The order of the levels of a one-electron model of Ga¹⁴⁺

In the continuum in three dimensions, H = −½∇² + V(r) in atomic units, with V(r) = −(15 + 16/(1 + 4.2(e^(1.4r) − 1)))/r. The parameters are round model values. A level's label starts with its number of radial nodes plus ℓ + 1. In what order do the bound levels come, as 17 spin-½ particles fill them, and how short a proof does each step have?

Bounds are rounded outwards (lower ones down, upper ones up), and each staircase's heights away from the curve that it bounds, sometimes with an extra margin. Gaps between levels come from the printed numbers.

At a fixed energy ε, w = √r times the radial function obeys w″ = Qw in the variable ln r, with Q = (ℓ + ½)² + 2r²(V − ε). By Sturm's theorem its zeros count the sector's levels below ε, and raising Q can only remove zeros. So a staircase above Q can prove that one level is below ε, and a staircase below Q that the next is above. The table lists consecutive levels from a validated integration, with the running number of states. It then gives the gap to the next level, between the middles of their intervals and relative to the lower one's binding energy, a separating ε, and the fewest steps found for the two staircases, with at most 60 each and round radii.

level | E between | states | gap | ε | steps
1s | −404.6 and −404.5 | 2 | 82% | −172 | 5 + 4
2s | −72.19 and −72.18 | 4 | 5.5% | – | none found
2p | −68.21 and −68.20 | 10 | 65% | −46 | 6 + 6
3s | −24.04 and −24.03 | 12 | 6.1% | – | none found
3p | −22.58 and −22.57 | 18 | 10% | −20.9 | 34 + 31
3d | −20.23 and −20.22 | 28 | 45% | −16 | 7 + 11
4s | −11.172 and −11.171 | 30 | 5.3% | – | none found
4p | −10.578 and −10.577 | 36 | 8.9% | – | none found
4d | −9.641 and −9.640 | 46 | – | – | –
In this model the 17 particles leave one place free in 3p.

Three of these pairs of staircases are written out below. On a step of height ±k², let a be k times its length in ln r. Then y = w′/w becomes k(y + k tanh a)/(k + y tanh a) for +k², and k(y − k tan a)/(k + y tan a) for −k². A finite first step starts w at y = k, and the last step adds a zero if it's entered with y < −k. A wall is an infinitely high step, which starts w at zero or ends the count. Each row gives the radius where a step ends, its height (proved in interval arithmetic), a, the new y and the zeros so far. The proof itself uses unrounded a and y.

For 1s < −172, Q = 0.25 − 30r + 344r² − 160r/(21e^(1.4r) − 16), and a staircase above Q must give at least one zero:
r | height | a | y | zeros
0.0125 | 0.26 | – | 0.5099 | 0
0.0285 | −0.44 | 0.5467 | 0.07237 | 0
0.105 | −1.1 | 1.368 | −3.761 | 0
0.215 | 6.93 | 1.887 | 3.421 | 1
∞ | wall | – | – | 1

For 2s > −172, Q = 0.25 − 30r + 344r² − 160r/(21e^(1.4r) − 16), and a staircase below Q must give at most one zero:
r | height | a | y | zeros
0.0033 | 0.05 | – | 0.2236 | 0
0.013 | −0.47 | 0.9399 | −0.4943 | 0
0.165 | −1.74 | 3.352 | −0.8431 | 1
∞ | 2.14 | – | k ≈ 1.463 | 1

For 2p < −46, Q = 2.25 − 30r + 92r² − 160r/(21e^(1.4r) − 16), and a staircase above Q must give at least one zero:
r | height | a | y | zeros
0.043 | 2.26 | – | 1.503 | 0
0.075 | 0.04 | 0.1113 | 0.8323 | 0
0.11 | −1.12 | 0.4053 | 0.2828 | 0
0.275 | −2 | 1.296 | −2.768 | 0
0.45 | 4.31 | 1.022 | 41.98 | 1
∞ | wall | – | – | 1

For 3s > −46, Q = 0.25 − 30r + 92r² − 160r/(21e^(1.4r) − 16), and a staircase below Q must give at most two zeros:
r | height | a | y | zeros
0.0031 | 0.06 | – | 0.2449 | 0
0.0094 | −0.31 | 0.6176 | −0.1147 | 0
0.022 | −0.99 | 0.8461 | −1.424 | 0
0.087 | −3.47 | 2.561 | −0.1345 | 1
0.45 | −4.8 | 3.600 | −1.255 | 2
∞ | 2.3 | – | k ≈ 1.517 | 2

For 3d < −16, Q = 6.25 − 30r + 32r² − 160r/(21e^(1.4r) − 16), and a staircase above Q must give at least one zero:
r | height | a | y | zeros
0.135 | 6.26 | – | 2.502 | 0
0.22 | 0.48 | 0.3383 | 1.253 | 0
0.31 | −1.6 | 0.4338 | 0.4572 | 0
0.62 | −2.96 | 1.193 | −2.320 | 0
0.83 | 0.8 | 0.2609 | −6.189 | 0
1.35 | 22.32 | 2.298 | 5.492 | 1
∞ | wall | – | – | 1

For 4s > −16, Q = 0.25 − 30r + 32r² − 160r/(21e^(1.4r) − 16), and a staircase below Q must give at most three zeros:
r | height | a | y | zeros
0.0024 | 0.1 | – | 0.3162 | 0
0.0064 | −0.14 | 0.3670 | 0.1301 | 0
0.012 | −0.47 | 0.4310 | −0.1702 | 0
0.02 | −0.91 | 0.4873 | −0.7463 | 0
0.033 | −1.59 | 0.6315 | −2.942 | 0
0.096 | −4.26 | 2.204 | −0.04423 | 1
0.145 | −5.82 | 0.9949 | −3.869 | 1
0.8 | −9.85 | 5.360 | 0.1063 | 3
1 | −5.92 | 0.5429 | −1.327 | 3
1.25 | −0.07 | 0.05904 | −1.908 | 3
∞ | 10.84 | – | k ≈ 3.292 | 3